Sobolev-type inequalities for a Coulomb-plus-linear potential in four dimensions

(a) A particle in four dimensions has H = −∇² + V with V = 4r − 1/r (ħ²/2m = 1). E₀ is its lowest energy with angular momentum ℓ = 3. Bound E₀ from below by integrals over the classically allowed region.
(b) As in (a), with V = 4r − 2/r.

Bounds are rounded outwards (lower ones down, upper ones up), and integrals are rounded up. Gaps and percentages come from the rounded numbers as printed.

(a) Writing ψ = r³Yf(r), with Y a spherical harmonic, makes f a radial function in 10 dimensions, with ∇²f = f″ + 9f′/r and weight r⁹.

On the line, a well −v binds with energy at most κ², where κ^(2p − 1) = Cₚ∫vᵖ, C₁ = 1/2, C₂ = 3/16 and C₃ = 5/36 (Keller's sharp form of Sobolev's inequality). In the variable ln r, H ≥ μ says that the well r²(μ − V) binds with κ ≤ 4. V increases, so for μ = V(R) it is enough that Cₚ∫r^(2p − 1)(μ − V)ᵖ dr over (0, R) is at most 4^(2p − 1).

With r = Rs, μ − V = a(1 − s) + b(1/s − 1), where a = 4R and b = 1/R. Let Iₚ = ∫r^(2p − 1)(μ − V)ᵖ over (0, R).

I₁ = R²(a/6 + b/2) = 2R³/3 + R/2. At R = 2.1, with each term rounded up, that is at most 6.174 + 1.05 = 7.224, within the allowed 8, so E₀ ≥ 4·2.1 − 1/2.1 = 832/105 > 7.923.

I₂ = R⁴(a²/60 + ab/15 + b²/12) = 4R⁶/15 + 4R⁴/15 + R²/12. At R = 3.24, with each term rounded up, that is at most 308.5 + 29.4 + 0.9 = 338.8, within the allowed 1024/3, so E₀ ≥ 4·3.24 − 1/3.24 = 25619/2025 > 12.651.

I₃ = R⁶(a³/504 + 3a²b/280 + 3ab²/140 + b³/60) = 8R⁹/63 + 6R⁷/35 + 3R⁵/35 + R³/60. At R = 3.33, with each term rounded up, that is at most 6394 + 779 + 36 + 1 = 7210, within the allowed 36864/5, so E₀ ≥ 4·3.33 − 1/3.33 = 108389/8325 > 13.019.

Upper bound. The mean energy of any trial state is at least E₀. The state f = e^(−a²r²/2) has ⟨rⁿ⁺²⟩/⟨rⁿ⟩ = (n + 10)/(2a²) and ⟨r⟩ = 315√π/(256a), and kinetic energy 5a². So ⟨H⟩ = 5a² + 315√π/(64a) − 35√π·a/128, which has a minimum near a = 0.972, and a = 19/20 gives E₀ ≤ 361/80 + 1575√π/304 − 133√π/512 < 13.236.

A more flexible state does better. Take f = (1 − 3r/16)φ with φ = r^(5/2) e^(−3r), so that f′/φ = 9r/16 − 117/32 + 5/(2r). Averaging over the normalized φ², ⟨rⁿ⁺¹⟩/⟨rⁿ⟩ = (n + 15)/6, so ⟨1/r²⟩ = 18/91, ⟨1/r⟩ = 3/7, ⟨r⟩ = 5/2, ⟨r²⟩ = 20/3 and ⟨r³⟩ = 170/9. Then
  norm = ⟨9r²/256 − 3r/8 + 1⟩ = 15/64 − 15/16 + 1 = 19/64
  kinetic = ⟨81r²/256 − 1053r/256 + 16569/1024 − 585/(32r) + 25/(4r²)⟩ = 135/64 − 5265/512 + 16569/1024 − 1755/224 + 225/182 = 18747/13312
  potential = ⟨9r³/64 − 3r²/2 + 1015r/256 + 3/8 − 1/r⟩ = 85/32 − 10 + 5075/512 + 3/8 − 3/7 = 9013/3584
and E₀ ≤ (18747/13312 + 9013/3584)/(19/64) < 13.215.

So 13.019 ≤ E₀ ≤ 13.215, a gap of 4.2% of the kinetic energy (4.72). Numerically (uncertified) E₀ ≈ 13.2090. On the same scale the lower bounds 7.923, 12.651 and 13.019 miss it by 112%, 12% and 4.0%, and the upper bounds 13.236 and 13.215 by 0.57% and 0.13%.

(b) With r = Rs, μ − V = a(1 − s) + b(1/s − 1), where a = 4R and b = 2/R.

I₁ = R²(a/6 + b/2) = 2R³/3 + R. At R = 2, with each term rounded up, that is at most 5.334 + 2 = 7.334, within the allowed 8, so E₀ ≥ 4·2 − 2/2 = 7.

I₂ = R⁴(a²/60 + ab/15 + b²/12) = 4R⁶/15 + 8R⁴/15 + R²/3. At R = 3.19, with each term rounded up, that is at most 281.1 + 55.3 + 3.4 = 339.8, within the allowed 1024/3, so E₀ ≥ 4·3.19 − 2/3.19 = 96761/7975 > 12.133.

I₃ = R⁶(a³/504 + 3a²b/280 + 3ab²/140 + b³/60) = 8R⁹/63 + 12R⁷/35 + 12R⁵/35 + 2R³/15. At R = 3.29, with each term rounded up, that is at most 5735 + 1431 + 133 + 5 = 7304, within the allowed 36864/5, so E₀ ≥ 4·3.29 − 2/3.29 = 103241/8225 > 12.552.

Upper bound. The state f = e^(−a²r²/2) has ⟨rⁿ⁺²⟩/⟨rⁿ⟩ = (n + 10)/(2a²) and ⟨r⟩ = 315√π/(256a), and kinetic energy 5a². So ⟨H⟩ = 5a² + 315√π/(64a) − 35√π·a/64, which has a minimum near a = 0.989, and a = 1 gives E₀ ≤ 5 + 315√π/64 − 35√π/64 = 5 + 35√π/8 < 12.755.

A more flexible state does better. Take f = (1 − r/5)φ with φ = r² e^(−14r/5), so that f′/φ = 14r/25 − 17/5 + 2/r. Averaging over the normalized φ², ⟨rⁿ⁺¹⟩/⟨rⁿ⟩ = 5(n + 14)/28, so ⟨1/r²⟩ = 196/975, ⟨1/r⟩ = 28/65, ⟨r⟩ = 5/2, ⟨r²⟩ = 375/56 and ⟨r³⟩ = 1875/98. Then
  norm = ⟨r²/25 − 2r/5 + 1⟩ = 15/56 − 1 + 1 = 15/56
  kinetic = ⟨196r²/625 − 476r/125 + 69/5 − 68/(5r) + 4/r²⟩ = 21/10 − 238/25 + 69/5 − 1904/325 + 784/975 = 517/390
  potential = ⟨4r³/25 − 8r²/5 + 98r/25 + 4/5 − 2/r⟩ = 150/49 − 75/7 + 49/5 + 4/5 − 56/65 = 6642/3185
and E₀ ≤ (517/390 + 6642/3185)/(15/56) = 52148/4095 < 12.735.

So 12.552 ≤ E₀ ≤ 12.735, a gap of 3.7% of the kinetic energy (4.89). Numerically (uncertified) E₀ ≈ 12.7289. On the same scale the lower bounds 7.000, 12.133 and 12.552 miss it by 117%, 12% and 3.6%, and the upper bounds 12.755 and 12.735 by 0.53% and 0.12%.